The quadrupole moment Θ_xx of nitrate from energy bounds alone

Nitrate, NO₃⁻, is trigonal planar, in the yz plane with one bond along z. It has N–O = 1.25 Å. Ĥ is the Coulomb Hamiltonian of 24 electrons (8 more are frozen) in 14 orbitals: 3a₁′² 2e′⁴ 4a₁′² 1a₂″² 3e′⁴ 4e′⁴ 1e″⁴ 1a₂′² of Hartree–Fock (RHF) in aug-cc-pVDZ, and the lowest 2 of the 4 virtual combinations closest to the STO-3G space. Its rounded integrals define a finite-basis problem, not the continuum one. Energies are in mEh, with totals counted from E(RHF) = −278.975 Eh. The Fock levels are 3a₁′ −1409 (54% on O), 2e′ −1151 (71% on O), 4a₁′ −643 (86% on O), 1a₂″ −517 (51% on N), 3e′ −516 (78% on O), 4e′ −296 (99% on O), 1e″ −243 (100% on O), 1a₂′ −227 (100% on O), 2a₂″ 399 (51% on O) and 5a₁′ 770 (60% on O). Percentages are uncertified weights of orbitals on sets of like atoms and, below, of vectors in excitations i → a of the RHF determinant (only the largest are listed).

ψ is the lowest of 861 ¹A₁ states (in C₂v), and A is the quadrupole moment Θ_xx, ½Σq(3x² − r²) over all charges q, about the centre of nuclear charge (in ea₀²). Operators are projected on these states. Enclose ⟨A⟩ in ψ from the concavity of the lowest energy of Ĥ + λA, using a sharp floor under the second level and these trial states, found anew at each λ in fixed orbitals: Ritz vectors in the Hartree–Fock determinant's Krylov spaces. Bounds are rounded outwards. Widths are taken from the printed bounds; other table entries, intermediate steps and diagnostics use unrounded values.

As exceptions, the worked example's bounds on ⟨A⟩, its δ, each λ* and ratios quoted in the text come from the printed numbers. The Ritz bound U is rounded up, and Temple's L down.

Shell by shell, RHF gives −50.222 (nuclei and frozen electrons) + 2×0.942 (3a₁′) + 4×1.823 (2e′) + 2×3.472 (4a₁′) + 2×0.243 (1a₂″) + 4×3.126 (3e′) + 4×3.244 (4e′) + 4×1.775 (1e″) + 2×3.328 (1a₂′) ≈ 5.62. A's spectrum lies between A₋ = −6.6 and A₊ = 13.2. With ψ as a trial state, the lowest ¹A₁ level of Ĥ + λ(A − 5.6) obeys E₀(λ) ≤ E₀(0) + λ(⟨A⟩ − 5.6). So ⟨A⟩ is enclosed by a Ritz bound U ≥ E₀(0) and Temple's L = E − σ²/(β − E) ≤ E₀(±λ), where E and σ are a trial state's mean energy and spread. β is the second level (at λ = 0, 83% 1e″ → 2a₂″) rounded down, and is proved by an untimed Cholesky factorization after lifting the lowest state. λ is in mEh per ea₀².

Krylov 4 (4 functions) has U = −68.74. At λ = 20, L = −75.409 − 53.840²/(258 + 75.409) ≈ −84.11, so ⟨A⟩ ≥ 5.6 + (−84.11 + 68.74)/20 ≈ 4.83. At λ = −20, L = −68.472 − 34.255²/(269 + 68.472) ≈ −71.95, so ⟨A⟩ ≤ 5.6 + (−68.74 + 71.95)/20 ≈ 5.77.
λ | E | σ | β | L | ⟨A⟩
−100 | −128.57 | 62.1 | 226 | −139.44 | ≤ 6.31
−50 | −79.69 | 31.3 | 262 | −82.56 | ≤ 5.88
−20 | −68.47 | 34.3 | 269 | −71.95 | ≤ 5.77
−10 | −67.82 | 38.6 | 268 | −72.25 | ≤ 5.96
−5 | −68.08 | 41.0 | 268 | −73.09 | ≤ 6.47
0 | −68.74 | 43.6 | 266 | −74.42 | –
5 | −69.80 | 46.2 | 265 | −76.19 | ≥ 4.11
10 | −71.27 | 48.8 | 263 | −78.40 | ≥ 4.63
20 | −75.41 | 53.8 | 258 | −84.11 | ≥ 4.83
50 | −97.47 | 67.0 | 226 | −111.36 | ≥ 4.74
100 | −165.72 | 90.6 | −9 | −218.06 | ≥ 4.10

Summed over excited states, the uncertified curvature −E₀″(0) is χ = 2×1.26²/570 (72% 1a₂″ → 2a₂″) + 2×1.22²/986 (46% 4e′ 1e″ → 2a₂″ 5a₁′) + 2×1.16²/1023 (22% 4e′ 1e″ → 2a₂″ 5a₁′) + 2×1.01²/1044 (35% 3e′ 4e′ → 2a₂″²) + … ≈ 0.0161. If the uncertainty δ = U − L(0) = 5.68 and χ stayed constant, ±λ would give a width of 2δ/λ + χλ, which is least, 0.86, at λ* = √(11.36/0.0161) ≈ 27. Of the actual 0.94, rounding aside, about 53% comes from the errors of L, 35% from curvature and the rest from the error of U. Upper bounds E cannot replace L: doing so at λ = ±2 would claim [5.412, 5.444], and miss the true 5.398.

For each trial space, trying round λ in a range set by λ*, the excitation gap and A's spread, and with the width in units of 0.226, the distance from RHF's 5.624 to the uncertified true 5.398:
trial | dimension | ms each | δ | λ* | best λ tried | lower | upper | width
RHF | 1 | <0.1 | 450 | 240 | 50, −100 | A₋ | A₊ | 88
Krylov 2 | 2 | 1 | 70 | 93 | ±50 | 2.6 | 7.3 | 21
Krylov 4 | 4 | 3 | 5.7 | 27 | ±20 | 4.83 | 5.77 | 4.2
Krylov 6 | 6 | 4 | 0.74 | 9.6 | ±10 | 5.23 | 5.54 | 1.4
Krylov 8 | 8 | 5 | 0.068 | 2.9 | ±2 | 5.34 | 5.45 | 0.49
Krylov 12 | 12 | 8 | 0.00011 | 0.12 | ±0.1 | 5.3958 | 5.3997 | 0.017

From Krylov 4 to Krylov 12, δ shrinks 52000-fold and the width 240-fold. The RHF value, 5.62432, is first excluded by Krylov 6, and Krylov 12 proves that correlation in this space lowers ⟨A⟩ by 0.2246 to 0.2286 ea₀². ⟨A⟩ is positive, as Krylov 2 is the first to prove. Of the uncertified shift, −0.226, changes of occupation (chiefly 1a₂″ −0.020, 4e′ −0.008, 1e″ −0.049, 2a₂″ +0.070 and 5a₁′ +0.027) supply −0.057. The other −0.169 is off-diagonal, A_pq times the density matrix, with its largest term from 1a₂″–2a₂″ (2×1.51×(−0.0610) ≈ −0.18).

Varying N–O, with new orbitals but λ kept near its best value above, Krylov 12 gives:
N–O | RHF value | β − U | δ | λ | lower | upper
1.10 Å | 5.58 | 480 | 3.7×10⁻⁵ | ±0.1 | 5.4772 | 5.4788
1.25 Å | 5.62 | 336 | 0.00011 | ±0.1 | 5.3958 | 5.3997
1.50 Å | 5.65 | 190 | 0.0045 | ±0.5 | 5.034 | 5.072
1.70 Å | 6.11 | 149 | 0.018 | ±0.5 | 5.15 | 5.26
2.00 Å | 6.88 | 189 | 0.012 | ±0.5 | 6.555 | 6.632

So ⟨A⟩ is lower at 1.50 Å than at any other value shown.